Entropy of multiple bonds with restricted valence on the square lattice

Each edge of the infinite square lattice has a bond order from 0 to 3, and the four orders at a vertex must sum to 5, 6 or 7. All such assignments have weight 1. Bound κ = lim Z^(1/N), where Z sums these weights on a rectangle of N vertices, with the outgoing edges free. The entropy per vertex is ln κ.

Bounds are rounded outwards (lower ones down, upper ones up), and the gaps between them come from the printed numbers.

Let λₙ and μₙ be the growth factors of Z per row on an open strip and on a cylinder, with rows of n vertices. Building Z column by column instead uses a matrix S that is symmetric, because the weights are mirror symmetric. Rayleigh's principle for S, with half of a strip as trial vector, gives κ^(n−m) ≥ λₙ/λₘ for even m < n, and tr Sⁿ gives κⁿ ≤ μₙ for even n (Calkin–Wilf).

Each growth factor is the top eigenvalue of a transfer matrix T, in which a row stands for the n edges that lead to the next. Rows equivalent under spatial symmetry or exchanging 0 with 3 and 1 with 2 form one class. Entry (i, j) sums the weights of all rows of class j that can follow one of class i. Rows that are forbidden, or that nothing can follow, are left out.

With no vertices a row is one free edge, so λ₀ = 4.
Strip of 1, on 0, 1: T = [13 15; 15 19], so λ₁ = 16 + 3√26 ≈ 31.297.
Strip of 2, on 00, 01, 02, 03, 11, 12: T = [31 62 48 14 37 34; 31 67 57 19 40 38; 24 57 57 24 33 33; 14 38 48 26 20 22; 37 80 66 20 49 46; 34 76 66 22 46 44] maps (18, 20, 18, 13, 24, 23) to (4514, 5005, 4461, 3200, 5948, 5722), so 3200/13 ≤ λ₂ ≤ 4514/18. Numerically, λ₂ ≈ 248.86.
Cylinder of 2, joined both ways round, on 00, 01, 02, 03, 11, 12: T = [13 20 10 0 15 10; 10 22 12 3 12 12; 5 12 19 7 7 7; 0 6 14 10 0 4; 15 24 14 0 19 14; 10 24 14 4 14 14] maps (41, 41, 29, 14, 52, 46) to (2883, 2878, 2032, 976, 3637, 3228), so 976/14 ≤ μ₂ ≤ 2883/41. Numerically, μ₂ ≈ 70.125.
Cylinder of 3, on 000, 001, 002, 003, 011, 012, 013, 022, 111, 112: T = [18 54 42 21 60 96 54 42 24 66; 18 55 42 25 59 102 66 47 23 64; 14 42 36 27 47 86 68 42 17 50; 7 25 27 26 28 60 58 31 10 31; 20 59 47 28 65 112 76 53 25 70; 16 51 43 30 56 101 75 48 22 62; 9 33 34 29 38 75 64 37 15 44; 14 47 42 31 53 96 74 45 21 60; 24 69 51 30 75 132 90 63 27 78; 22 64 50 31 70 124 88 60 26 74] maps (18, 19, 16, 11, 21, 19, 14, 18, 24, 23) to (8943, 9287, 7810, 5370, 10262, 9238, 6809, 8825, 11808, 11217), so 9238/19 ≤ μ₃ ≤ 8943/18. Numerically, μ₃ ≈ 488.30.

Each eigenvalue lies between a Rayleigh quotient and the largest ratio (Tv)ᵢ/vᵢ of a positive vector (Collatz–Wielandt), and what follows uses those enclosures unrounded, or the exact values. The table takes the best m, and gives the least gap so far in ln κ over the entropy, Δ ≈ 2.08 per vertex. The time at n = 5 includes finding μ₅.
n | m | κ ≥ | κ ≤ | gap/Δ | time
1 | 0 | 7.8242 | – | – | <0.01 s
2 | 0 | 7.8876 | 8.3741 | 2.9% | <0.01 s
3 | 2 | 7.9691 | – | 2.4% | <0.01 s
4 | 2 | 7.9710 | 8.0070 | 0.22% | <0.01 s
5 | 4 | 7.9737 | – | 0.20% | 0.04 s
6 | 4 | 7.9738 | 7.9788 | 0.030% | 0.1 s
7 | 6 | 7.9739 | – | 0.030% | 0.2 s
8 | 6 | 7.97398 | 7.97485 | 0.0052% | 4 s
9 | 8 | 7.97399 | – | 0.0052% | 4 s

Parity matters here: μ₃^(1/3) = 7.875 is below κ. The trial vector may also weight the states 0, 1, 2, 3 along each side of the strip: (4, 5, 5, 4) lifts √(λ₂/λ₀) from 7.8876 to 7.9347, and (1, 2, 2, 1) lifts √(λ₄/λ₂) from 7.9710 to 7.9737.

Altogether 7.97399 ≤ κ ≤ 7.97485, so 2.07618 ≤ ln κ ≤ 2.07630. With activities exp(∓0.05/2) for state 3, μ₈ gives κ ≤ 7.89624 and κ ≤ 8.05517. By convexity, with κ ≥ 7.97399, its share ρ of the edges obeys 0.1959 ≤ ρ ≤ 0.2026.